A ground-state bootstrap for a spin-½ chain with XX, XZ and ZZ terms

Each site n ∈ ℤ has a spin ½, with Pauli matrices Xₙ, Yₙ, Zₙ, and

H = Σₙ [XₙXₙ₊₁ + XₙZₙ₊₁ + 0.5 ZₙZₙ₊₁].

Without a trial state, bound ⟨YₙYₙ₊₁⟩ and the energy per site, e, in every translation-invariant ground state.

Bounds are rounded outwards (lower ones down, upper ones up). Widths and percentages come from the printed bounds.

A ground state is stationary and no local operator A can lower its energy, so ⟨[H, A]⟩ = 0 and ⟨A†[H, A]⟩ ≥ 0. Here

[H, Xₙ] = 2i(Xₙ₋₁Yₙ + 0.5Zₙ₋₁Yₙ + 0.5YₙZₙ₊₁),
[H, Yₙ] = 2i(−Xₙ₋₁Xₙ + Xₙ₋₁Zₙ − 0.5Zₙ₋₁Xₙ − 0.5XₙZₙ₊₁ + ZₙXₙ₊₁ + ZₙZₙ₊₁),
[H, Zₙ] = 2i(−Xₙ₋₁Yₙ − YₙXₙ₊₁ − YₙZₙ₊₁).

A semidefinite program over locally translation-invariant density matrices on three spins gives only ⟨YₙYₙ₊₁⟩ ≥ −1. Each line adds one equation, or the real part of one inequality, rescaled and with its strings translated to the origin. It was picked for its gain and brevity, from up to 12 violated ones tried at that step. Its value at the previous optimum and the program's new bound follow. Any last steps that gained almost nothing are left out.
- A = Y₂ + iX₁X₂ + iZ₁X₂: ⟨6X₁X₂ + 7X₁Z₂ − 4Y₁Y₂ − 3Z₁X₂ + 8Z₁Z₂ + 2X₁Z₃ + 2Z₁Z₃⟩ ≤ −6 (was 4.00), and now ⟨YₙYₙ₊₁⟩ ≥ −0.803.

Starting afresh from ⟨YₙYₙ₊₁⟩ ≤ 1:
- A = 2Z₁ + 2X₂ + iY₁X₂: ⟨8X₁X₂ + 12X₁Z₂ + 8Y₁Y₂ + Z₁X₂ + 3Z₁Z₂ + 4X₁X₃⟩ ≤ −4 (was 8.00), and now ⟨YₙYₙ₊₁⟩ ≤ 0.616.
- A = 2X₁ + 2Z₁ + iY₁X₂: ⟨6X₁X₂ + 3X₁Z₂ − 6Z₁X₂ + Z₁Z₂ − 2Z₁X₃⟩ ≤ −4 (was −0.52), and now ⟨YₙYₙ₊₁⟩ ≤ 0.415.
- A = 2X₂ − iX₁Y₂ − iZ₁Y₂: ⟨6X₁X₂ + 15X₁Z₂ + Z₁X₂ + 14Z₁Z₂ + 4X₁Z₃ + 4Z₁Z₃⟩ ≤ −12 (was −6.23), and now ⟨YₙYₙ₊₁⟩ ≤ 0.118.
- A = Y₁: ⟨2X₁X₂ − X₁Z₂ − Z₁X₂ − 2Z₁Z₂⟩ = 0 (was 0.15), and now ⟨YₙYₙ₊₁⟩ ≤ 0.103.

Starting afresh from e ≤ 1.323:
- A = X₂ − 2Z₂ − 2iX₁Y₂: ⟨18X₁X₂ + 20X₁Z₂ + 3Z₁X₂ + 7Z₁Z₂ + 8X₁X₃ + 10X₁Z₃⟩ ≤ −12 (was 34.95), and now e ≤ 0.078.
- A = 2Y₁Y₂ − 2Z₁X₂ + Z₁Z₂: ⟨16X₁X₂ + 9X₁Z₂ + 3Z₁X₂ + 10Z₁Z₂ − 8X₁X₃ − 16X₁Z₃⟩ ≤ 0 (was 19.06), and now e ≤ −0.339.
- A = 2X₂ − iX₁Y₂ − iZ₁Y₂: ⟨6X₁X₂ + 15X₁Z₂ + Z₁X₂ + 14Z₁Z₂ + 4X₁Z₃ + 4Z₁Z₃⟩ ≤ −12 (was −5.43), and now e ≤ −0.604.

The state may be averaged over complex conjugation and over the Pauli strings that commute with H, which settles many equations. With the remaining ones that fit the window (for single strings A within it), and the inequalities of all A on k adjacent spins, the bounds are as follows. Widths are those of e, relative to the estimate |e| ≈ 1.31599 from the trial state below.

spins | k | equations | ⟨YₙYₙ₊₁⟩ | e | width / |e| | time
3 | 2 | 1 | −0.647 to 0.003 | −1.323 to −0.800 | 40% | 0.06 s
4 | 3 | 14 | −0.501 to −0.058 | −1.323 to −1.173 | 11% | 0.2 s
5 | 3 | 40 | −0.388 to −0.069 | −1.3165 to −1.220 | 7.3% | 0.4 s
6 | 3 | 200 | −0.387 to −0.069 | −1.31650 to −1.237 | 6.0% | 8 s

A matrix-product state of bond dimension 8 has ⟨YₙYₙ₊₁⟩ = −0.0728 and proves e ≤ −1.31599. On six spins:

conditions | ⟨YₙYₙ₊₁⟩
equations only | −0.510 to 0.667
equations, k = 1 | −0.510 to 0.667
equations, k = 2 | −0.451 to −0.052
equations, k = 3 | −0.387 to −0.069
e ≤ −1.31599 only | −0.103 to −0.059
equations, k = 3, e ≤ −1.31599 | −0.085 to −0.071

The interval from commutators, of width 0.318, is 7.2 times wider than the one from the trial energy, of width 0.044. On six spins positivity alone gives e ≥ −1.31650, and commutators add nothing to these digits. Without a trial state, the best bounds are −0.387 ≤ ⟨YₙYₙ₊₁⟩ ≤ −0.069 and −1.31650 ≤ e ≤ −1.237. They come from the first table's row for six spins. The programs' certificates are not printed.